Building the Kantorovich potential of four electrons on 8 sites of a kagome lattice

A finite lattice model has four electrons, at most one per site. Along two unit vectors at 60°, the sites are A (3,0), B (4,0), C (5,0), D (1,1), E (3,1), F (2,2), G (1,3), H (0,4):

     A B C
  D   E
     F
    G
   H

The Coulomb pair energy 120/r is rounded to w = 120, 69, 60, 45, 40, 33, 30, 26 at squared distances r² = 1, 3, 4, 7, 9, 13, 16, 21. The mean occupations are ρ = A 0.5, B 0.9, C 0.4, D 0.2, E 0.6, F 0.9, G 0.4, H 0.1. A plan is a mixture of configurations (lists of occupied sites) with these means, and V is the least mean repulsion of any plan. No quantum state with these occupations has less.

The pair energies are
    B   C  D   E   F   G   H
A 120  60 69 120  69  45  33
B     120 45 120  60  40  30
C         33  69  45  33  26
D             60  69  60  45
E                120  60  40
F                    120  60
G                        120

Given any potential u on the sites, call a configuration's repulsion minus its sum of u its net energy. If c is the lowest of the 70 net energies, averaging gives V ≥ c + Σ u_i ρ_i. Start from the Hartree potential Σ_{j≠i} w_ij ρ_j, rounded: u = A 301, B 262, C 242, D 215, E 344, F 246, G 240, H 189. The lowest is ACEG, with c = 387 − 301 − 242 − 344 − 240 = −740, so V ≥ −740 + 1068.8 = 328.8.

If every lowest configuration has at most k electrons in a set S, but ρ(S) > k, raising u on S by δ gains δ(ρ(S) − k), until a fuller configuration ties. Each step scans many sets for an S with a large gain. It lists the configurations that are lowest, then one that ties with them soonest and its present net energy.
1. S = BF has ρ = 1.8 but gets none from ACEG. ACFH has 1 there, at 293 − 301 − 242 − 246 − 189 = −685, so δ = 55. Now u = (301, 317, 242, 215, 344, 301, 240, 189), c = −740, V ≥ 427.8.
2. S = BCFG has ρ = 2.6 but gets 2 from ACEG, ACFH. ACFG has 3 there, at 372 − 301 − 242 − 301 − 240 = −712, so δ = 28. Now u = (301, 345, 270, 215, 344, 329, 268, 189), c = −796, V ≥ 444.6.
3. S = EF has ρ = 1.5 but gets 1 from ACEG, ACFG, ACFH. BEFH has 2 there, at 430 − 345 − 344 − 329 − 189 = −777, so δ = 19. Now u = (301, 345, 270, 215, 363, 348, 268, 189), c = −815, V ≥ 454.1.
4. S = ABCEF has ρ = 3.3 but gets 3 from ACEG, ACFG, ACFH, BEFH. ACEF has 4 there, at 483 − 301 − 270 − 363 − 348 = −799, so δ = 16. Now u = (317, 361, 286, 215, 379, 364, 268, 189), c = −863, V ≥ 458.9.
5. S = ABDE has ρ = 2.2 but gets at most 2 from ACEF, ACEG, ACFG, ACFH, BEFH. BDEF has 3 there, at 474 − 361 − 215 − 379 − 364 = −845, so δ = 18. Now u = (335, 379, 286, 233, 397, 364, 268, 189), c = −899, V ≥ 462.5.
6. S = BCFG has ρ = 2.6 but gets 2 from ACEF, ACEG, BDEF, BEFH. ABFG has 3 there, at 454 − 335 − 379 − 364 − 268 = −892, so δ = 7. Now u = (335, 386, 293, 233, 397, 371, 275, 189), c = −913, V ≥ 466.7.
7. S = ABCDH has ρ = 2.1 but gets 2 from ABFG, ACEF, ACEG, BCEF, BDEF, BEFH. ABCF has 3 there, at 474 − 335 − 386 − 293 − 371 = −911, so δ = 2. Now u = (337, 388, 295, 235, 397, 371, 275, 191), c = −917, V ≥ 466.9.

The lowest configurations can now be mixed into ρ, and such a plan attains the bound:
probability | configuration | repulsion | sum of u
0.3 | ABFG | 120 + 69 + 45 + 60 + 40 + 120 = 454 | 1371
0.2 | BCEF | 120 + 120 + 60 + 69 + 45 + 120 = 534 | 1451
0.2 | BDEF | 45 + 120 + 60 + 60 + 69 + 120 = 474 | 1391
0.1 | ABCF | 120 + 60 + 69 + 120 + 60 + 45 = 474 | 1391
0.1 | ACEG | 60 + 120 + 45 + 69 + 33 + 60 = 387 | 1304
0.1 | BEFH | 120 + 60 + 30 + 120 + 40 + 60 = 430 | 1347
Hence V = 0.3·454 + 0.2·534 + 0.2·474 + 0.1·474 + 0.1·387 + 0.1·430 = 466.9, which is 67.54 below the mean field, Σ_{i<j} w_ij ρ_i ρ_j = 534.44. Relative to that 67.54, the gap was 204% initially, 33% after step 2, 12% after step 4 and 0.30% after step 6.